A correlation in the Ising model with couplings of both signs in a field on the bilayer triangular lattice with two types of bond

The infinite bilayer triangular lattice has sites A and B in each cell (x,y). With a bare letter meaning cell 0, the bonds of type 1 are the translates of A–A(1,0), A–A(0,1), A–A(1,−1) and A–B; those of type 2 are the translates of B–B(1,0), B–B(0,1) and B–B(1,−1). Each site has a spin + or −, and δᵢⱼ is 1 for equal spins and 0 otherwise, while uᵢ is 1 for + and 0 for −. The Boltzmann weight has a factor (3/2)^δᵢⱼ for each bond of type 1, (2/3)^δᵢⱼ for each bond of type 2 and 4^uᵢ for each site. Up to a shift of the energy's zero, that is H = −ΣJσᵢσⱼ − hΣσᵢ with βJ₁ = 0.203, βJ₂ = −0.203 and βh = 0.693. Bound ⟨δᵢⱼ⟩ on sites A and B, averaged over the lattice's symmetries, in any periodic Gibbs state.

Bounds are rounded outwards (lower ones down, upper ones up), and the gaps between them come from the printed numbers.

Averaging over lattice symmetries keeps a state Gibbs. In a Gibbs state any finite set of free sites has Boltzmann probabilities given its boundary (the Dobrushin–Lanford–Ruelle equations), but the boundary's distribution is unknown. So any quantity's average lies between its least and greatest conditional mean, and terms that average to zero by symmetry may be added to it first. The tables give these conditional means, with one boundary state for each distinct row of means, and in each ⟨X⟩ is the wanted average.

Let site 0 = B be free, with the boundary 1 = A, 2 = B(1,0), 3 = B(−1,0), 4 = B(0,1), 5 = B(0,−1), 6 = B(1,−1), 7 = B(−1,1). Take X = δ₀₁, Y = u₀ and V = (u₂ + u₃ + u₄ + u₅ + u₆ + u₇)/6. By symmetry ⟨Y⟩ = ⟨V⟩.
boundary | odds +:− | X | Y | V | X + (1/5)(Y − V) | X − (1/10)(Y − V)
+++++++ | 128:243 | 128/371 | 128/371 | 1 | 397/1855 | 0.411
++++++− | 32:27 | 32/59 | 32/59 | 5/6 | 0.484 | 0.571
+++++−− | 8:3 | 8/11 | 8/11 | 2/3 | 0.739 | 0.721
++++−−− | 6:1 | 6/7 | 6/7 | 1/2 | 0.929 | 0.821
+++−−−− | 27:2 | 27/29 | 27/29 | 1/3 | 1.051 | 0.871
++−−−−− | 243:8 | 243/251 | 243/251 | 1/6 | 1.128 | 0.888
+−−−−−− | 2187:32 | 0.986 | 0.986 | 0 | 1.183 | 0.887
−++++++ | 512:2187 | 0.8103 | 0.1897 | 1 | 0.648 | 0.89133
−+++++− | 128:243 | 243/371 | 128/371 | 5/6 | 0.557 | 0.704
−++++−− | 32:27 | 27/59 | 32/59 | 2/3 | 0.433 | 0.470
−+++−−− | 8:3 | 3/11 | 8/11 | 1/2 | 0.318 | 0.250
−++−−−− | 6:1 | 1/7 | 6/7 | 1/3 | 0.248 | 0.090
−+−−−−− | 27:2 | 2/29 | 27/29 | 1/6 | 0.222 | −0.007
−−−−−−− | 243:8 | 8/251 | 243/251 | 0 | 0.225 | −0.065
X + (1/5)(Y − V) is least at +++++++, so ⟨X⟩ ≥ 397/1855. X − (1/10)(Y − V) is greatest at −++++++, so ⟨X⟩ ≤ 0.8914.

Using every such identity gives a linear program for the boundary states' probabilities. Each row below adds one set of free sites, which replaces any that it contains. Gaps are relative to |⟨δᵢⱼ⟩ − 1/2|, the distance from random states, which is 0.183 at the last row's midpoint.
region added | unknowns | ⟨δᵢⱼ⟩ ≥ | ⟨δᵢⱼ⟩ ≤ | gap | time
each single site | 52 | 0.660 | 0.696 | 20% | 0.02 s
A, A(0,1) | 338 | 0.667 | 0.694 | 15% | 0.1 s
B, B(0,1) | 624 | 0.6791 | 0.6861 | 3.8% | 0.3 s
A, B | 1,054 | 0.6792 | 0.6861 | 3.8% | 1 s
A, A(1,0), A(0,1) | 1,494 | 0.6792 | 0.6861 | 3.8% | 3 s
B, B(1,0), B(0,1) | 1,934 | 0.6800 | 0.6861 | 3.3% | 7 s

In row 1, the range is [0.031, 0.986] from one region and its own symmetries alone, [0.509, 0.743] with identities between single sites and [0.660, 0.696] with those between pairs. With the weight (3/2)^(δᵢⱼ) changed to w^(δᵢⱼ), row 1 gives [0.616, 0.641] at w = 8/7, [0.635, 0.666] at w = 5/4, [0.683, 0.725] at w = 2 and [0.470, 0.763] at w = 3.